A one-dimensional mixture of two Bose gases with contact repulsion

Spinless particles fill an infinite line, with ħ = 1, total density 1 and pair potentials λc δ(x − x′). We bound the ground-state energy per particle, E, at λ = 0.02, 0.1, 0.5 and 2.

Species | Density | Mass | c with A | c with B
A (boson) | 0.6 | 1 | 8 | 1
B (boson) | 0.4 | 1.25 | 1 | 2

Bounds on E and e(γ) are rounded outwards (lower ones down, upper ones up). Gaps come from the printed numbers.

A Lieb–Liniger gas of density n, inverse mass μ and coupling g has the energy density μn³e(γ)/2, with γ = g/(μn). Here e rises from γ at weak coupling to π²/3, and is enclosed from its integral equation, at the unrounded γ. The lowest state of any symmetry is bosonic, so this is a lower bound for any set of species that share μ and g. Split H into such pieces, where the μ's of those that hold a species add to at most its 1/mass, and the g's of those that hold a pair to at most its λc. The pieces' energies add to a lower bound.

λ | Piece | n | μ | g | γ | e(γ) ≥ | Energy
0.02 | AB | 1 | 0.2 | 0.02 | 0.100 | 0.087226 | 0.008723
0.02 | A | 0.6 | 0.8 | 0.14 | 0.292 | 0.23029 | 0.019897
0.02 | B | 0.4 | 0.6 | 0.02 | 0.0833 | 0.073573 | 0.001413
So E ≥ 0.03003.
0.1 | AB | 1 | 0.21 | 0.1 | 0.476 | 0.3512 | 0.03688
0.1 | A | 0.6 | 0.79 | 0.7 | 1.48 | 0.8527 | 0.07275
0.1 | B | 0.4 | 0.59 | 0.1 | 0.424 | 0.3181 | 0.00601
So E ≥ 0.1156.
0.5 | AB | 1 | 0.27 | 0.5 | 1.85 | 0.9976 | 0.1347
0.5 | A | 0.6 | 0.73 | 3.5 | 7.99 | 2.145 | 0.1691
0.5 | B | 0.4 | 0.53 | 0.5 | 2.36 | 1.168 | 0.0198
So E ≥ 0.323.
2 | AB | 1 | 0.51 | 2 | 3.92 | 1.568 | 0.3998
2 | A | 0.6 | 0.49 | 14 | 47.6 | 3.030 | 0.1603
2 | B | 0.4 | 0.29 | 2 | 17.2 | 2.649 | 0.0246
So E ≥ 0.584.

From above, a group of species shares one Lieb–Liniger wavefunction, with μ averaged over its particles and g over its pairs. Groups that overlap are independent, and add the mean field λc n n′ for each two of their species.

λ | Group | n | μ | g | γ | e(γ) ≤ | Energy
0.02 | A | 0.6 | 1 | 0.16 | 0.267 | 0.212811 | 0.0229836
0.02 | B | 0.4 | 0.8 | 0.04 | 0.125 | 0.107260 | 0.0027459
Mean field adds 0.0048000, so E ≤ 0.03053.
0.1 | A | 0.6 | 1 | 0.8 | 1.33 | 0.7925 | 0.08559
0.1 | B | 0.4 | 0.8 | 0.2 | 0.625 | 0.4404 | 0.01127
Mean field adds 0.02400, so E ≤ 0.1209.
0.5 | A | 0.6 | 1 | 4 | 6.67 | 2.004 | 0.2164
0.5 | B | 0.4 | 0.8 | 1 | 3.13 | 1.385 | 0.0355
Mean field adds 0.1200, so E ≤ 0.372.
2 | A | 0.6 | 1 | 16 | 26.7 | 2.850 | 0.3078
2 | B | 0.4 | 0.8 | 4 | 12.5 | 2.462 | 0.0630
Mean field adds 0.4800, so E ≤ 0.851.

Method | λ = 0.02 | λ = 0.1 | λ = 0.5 | λ = 2
E ≥, pieces of one species (0.07 s per λ) | 0.02572 | 0.0968 | 0.251 | 0.370
E ≥, pieces of up to two species (0.02 s) | 0.03003 | 0.1156 | 0.323 | 0.584
E ≤, all independent | 0.03053 | 0.1209 | 0.372 | 0.851
E ≤, one group | 0.03258 | 0.1394 | 0.484 | 0.988
E ≤, all apart | 0.04347 | 0.1765 | 0.550 | 1.021
E ≤, best grouping | 0.03053 | 0.1209 | 0.372 | 0.851
best gap/upper bound | 1.6% | 4.4% | 13% | 31%